Temple and Schur bounds for Cu₃Ni as a butterfly

Site 1 is Ni²⁺ (s = 1); sites 2, 3, 4 are Cu²⁺ (s = 1/2). H = Σ J Sᵢ·Sⱼ over 5 bonds (model values, cm⁻¹):
J = 40 on 1–3, 1–4
J = 25 on 2–4
J = 20 on 1–2, 2–3
Bound E(S), the lowest energy of total spin S, and find the ground state's spin.

Bounds are rounded outwards (lower ones down, upper ones up), and the squared elements w and the terms of Schur's sum are rounded up. Errors and differences come from the printed numbers.

With S(…) summing spins, H is H₀ = 40 S₁·S(3,4) + 20 S(1,3,4)·S₂ plus V = 5 S₂·S₄. If S(3,4) and S(1,3,4) have spins a and b, H₀ has Kambe's levels ε = −20 a(a+1) + 10 b(b+1) + 10 S(S+1) − 47.5. Also 5 S₂·S₄ ≥ −5×(1/2)×(1/2 + 1) = −3.75.

By Weyl, a sector's nth level is at least its nth ε − 3.75; ρ is this bound for n = 2. Its first Kambe state has ⟨H⟩ = η ≥ E, where each bond of V adds J × projection factors × the dot product of the groups it joins. V's squared elements w to other states follow from 6j symbols, and only nonzero ones are listed. Temple gives E ≥ η − Σw/(ρ − η) if η < ρ. The Schur complement gives E ≥ L if L < ρ and Σ w/(ε − 3.75 − L) ≤ η − L.

S = 1/2, 3 multiplets: (a, b) = (1, 0) at ε = −80, (1, 1) at −60, (0, 1) at −20.
  η = −80 + 0 = −80, and ρ = −63.75.
  To (1, 1) at −60: w = 5²×1/8 = 3.125
  To (0, 1) at −20: w = 5²×1/16 = 1.5625
  Temple: E ≥ −80 − 4.6875/16.25 ≥ −80.289.
  Schur: L = −80.218 works, as 3.125/16.468 + 1.5625/56.468 ≤ 0.1898 + 0.0277 = 0.2175 ≤ 0.218.

S = 3/2, 3 multiplets: (a, b) = (1, 1) at ε = −30, (0, 1) at 10, (1, 2) at 10.
  η = −30 + 5×(1/4)×(1/2) = −29.375, and ρ = 6.25.
  To (0, 1) at 10: w = 5²×1/32 < 0.7813
  To (1, 2) at 10: w = 5²×5/64 < 1.954
  Temple: E ≥ −29.375 − 2.7353/35.625 ≥ −29.452.
  Schur: L = −29.452 works, as 0.7813/35.702 + 1.954/35.702 ≤ 0.0219 + 0.0548 = 0.0767 ≤ 0.077.

Diagonalization certifies −80.1983 ≤ E(1/2) ≤ −80.1982. Errors from that upper end, relative to η − E ≈ −80 + 80.1982 = 0.1982, with Schur and Ritz keeping the lowest Kambe states exactly:
  Weyl: ≥ −83.75 (1792%)
  Temple: ≥ −80.289 (46%)
  1 state: ≥ −80.218 (10%), ≤ −80 (100%)
  2 states: ≥ −80.2005 (1.2%), ≤ −80.165 (17%)
Second-order perturbation theory, −80 − 3.125/20 − 1.5625/60 ≈ −80.182, is too high by 8.2% of η − E.

For other spins Weyl gives E(5/2) ≥ 56.25 from (1, 2). So S = 1/2 is lowest, by between −29.452 + 80.1982 = 50.7462 and −29.375 + 80.1983 = 50.8233 cm⁻¹.